Zero-point energy of AlNC with the exact kinetic energy

In AlNC, let ρ₁ and ρ₂ be the vectors from the central N to Al and C, in units of 1.865 and 1.176 Å, and θ the angle between them. Put uᵢ = 1/|ρᵢ|, zᵢ = 1 − uᵢ and d = cos θ + 1. With the commonest isotopes and the centre of mass removed, in cm⁻¹,

H = −0.1796∇₁² − 1.016∇₂² − (0.5883∇₁ + 0.933∇₂)² + V₁ + V₂ + (0.1796u₁² + 1.016u₂²)(1480d − 360d²) + W,
V₁ = 203000z₁² − 229000z₁³ + 6000000z₁⁶,
V₂ = 578000z₂² − 381000z₂³ + 2000000z₂⁶,
W = 10000z₁z₂.

The potential was fitted to B3LYP/def2-TZVPP gradients near equilibrium, except for the sixth powers, which were added to keep each Vᵢ above most of its quadratic term. The bend had its last coefficient reduced in size, to leave it one minimum. The rounded numbers define H. Bound the lowest of its levels E₀ ≤ E₁ ≤ … with zero angular momentum. All claims are about this model, not about experiment.

Bounds, including any figure marked "at least", are rounded outwards (lower ones down, upper ones up), and the coefficients of inequalities in the safe direction. Gaps and percentages come from the printed bounds.

Three steps lead to a solvable operator below H. The term with the sum of gradients is the central N atom's kinetic energy, which is nonnegative and is dropped. By Sturm's theorem V₁ ≥ 166000z₁² and V₂ ≥ 474000z₂². And completing squares, 10000z₁z₂ ≥ −5930z₁² − 4220z₂².

At zero angular momentum ψ depends only on the lengths ρᵢ and on c = cos θ, and on ρ₁ρ₂ψ each −∇ᵢ² acts as −∂²/∂ρᵢ² + uᵢ²L², with L² = −∂_c(1 − c²)∂_c. What is left therefore separates, since both bonds see the same angular operator L² + 1480d − 360d². Its lowest levels λ are at least 53.66, 159.97 and 263.74, as found in Legendre polynomials with the potential among high degrees replaced by its minimum.

Each bond is then a Kratzer problem k(−∂²/∂ρ² + λu²) + Dz², with levels D(1 − g/n²) for g = D/k and n = v + ½ + √(g + λ + ¼), v = 0, 1, …. For N–Al, k = 0.1796 and D = 166000 − 5930 = 160070, so g ≈ 891258 and the lowest has n − √g ≈ 0.528552 and an energy of at least 179.08. For N–C, k = 1.016 and D = 474000 − 4220 = 469780, so g ≈ 462382 and the lowest has n − √g ≈ 0.539639 and an energy of at least 744.75. Adding the two bonds' energies at the same λ, for quanta (v₁, v₂, angular), gives E₀ ≥ 923.83 from (0, 0, 0), E₁ ≥ 1050.61 from (0, 0, 1), E₂ ≥ 1174.31 from (0, 0, 2) and E₃ ≥ 1261.83 from (1, 0, 0) (100 ms).

That bound on E₀ is 511 under the best upper bound below, or 36% of E₀. In the best trial state below (uncertified), the central atom's kinetic energy accounts for 330 of it, the lowered stretching curves for 118 and the cross terms for 6; the other 57 is gained by relaxing the state.

Temple's inequality needs a bound on E₁ above E₀ ≈ 1434.5, and 1050.61 is below it. Call the separable operator H₀. The levels of H₀ + t(H − H₀) rise with t, so a lower bound at one t holds at all larger t, and for H. If at some t a level's Ritz value is under the known bound on the next, Lehmann's method bounds that level and all lower ones from below. Starting from the separable state (2, 0, 0), with 520 functions (21 s):

t | known | Ritz value of the level beneath, at this t | new bounds
0.06 | E₉ ≥ 1598.76 | 1591.6 | E₈ ≥ 1591.5, E₇ ≥ 1582.7
0.16 | E₇ ≥ 1582.7 | 1567.4 | E₆ ≥ 1567.4, E₅ ≥ 1551.5
0.28 | E₅ ≥ 1551.5 | 1534.1 | E₄ ≥ 1534
0.3 | E₄ ≥ 1534 | 1518.1 | E₃ ≥ 1518
0.44 | E₃ ≥ 1518 | 1499.6 | E₂ ≥ 1499.6
0.7 | E₂ ≥ 1499.6 | 1485.6 | E₁ ≥ 1485.6

Now take ρ₁^621.9 exp(−621ρ₁) ρ₂^554.6 exp(−554ρ₂) (1 − cos θ)^32 times a polynomial in ρ₁, ρ₂ and cos θ. All integrals are rational multiples of its norm (2.7 s). The Ritz energy ε is an upper bound, and with E₁ ≥ 1485.6 and the variance σ², Temple's lower bound is ε − σ²/(1485.6 − ε), provided that the denominator is positive.

degree | functions | ε | σ² | Temple's bound | gap/E₀
0 | 1 | 1476.6 | 104000 | below 0 | –
2 | 10 | 1436.4 | 7666 | 1280.5 | 11%
4 | 35 | 1434.6 | 512.7 | 1424.5 | 0.70%
6 | 84 | 1434.47 | 35.45 | 1433.77 | 0.049%
8 | 165 | 1434.465 | 2.397 | 1434.417 | 0.0033%
10 | 286 | 1434.4641 | 0.1460 | 1434.4611 | 0.00021%

So 1434.4611 ≤ E₀ ≤ 1434.4641 for AlNC. The harmonic frequencies of this H are 2115.89, 538.02, 111.45 and 111.45, and half their sum, 1438.405, is too high by at least 3.9. The best state has ⟨z₁⟩ = 0.00274, ⟨z₂⟩ = 0.00280 and ⟨d⟩ = 0.031, uncertified.

Gaps and ratios use the printed bounds unless stated. Intermediate decimals and uncertified values are each rounded from full precision, but the half sum and the gain from relaxing use the printed ones. The final lower bound is the row of degree 10.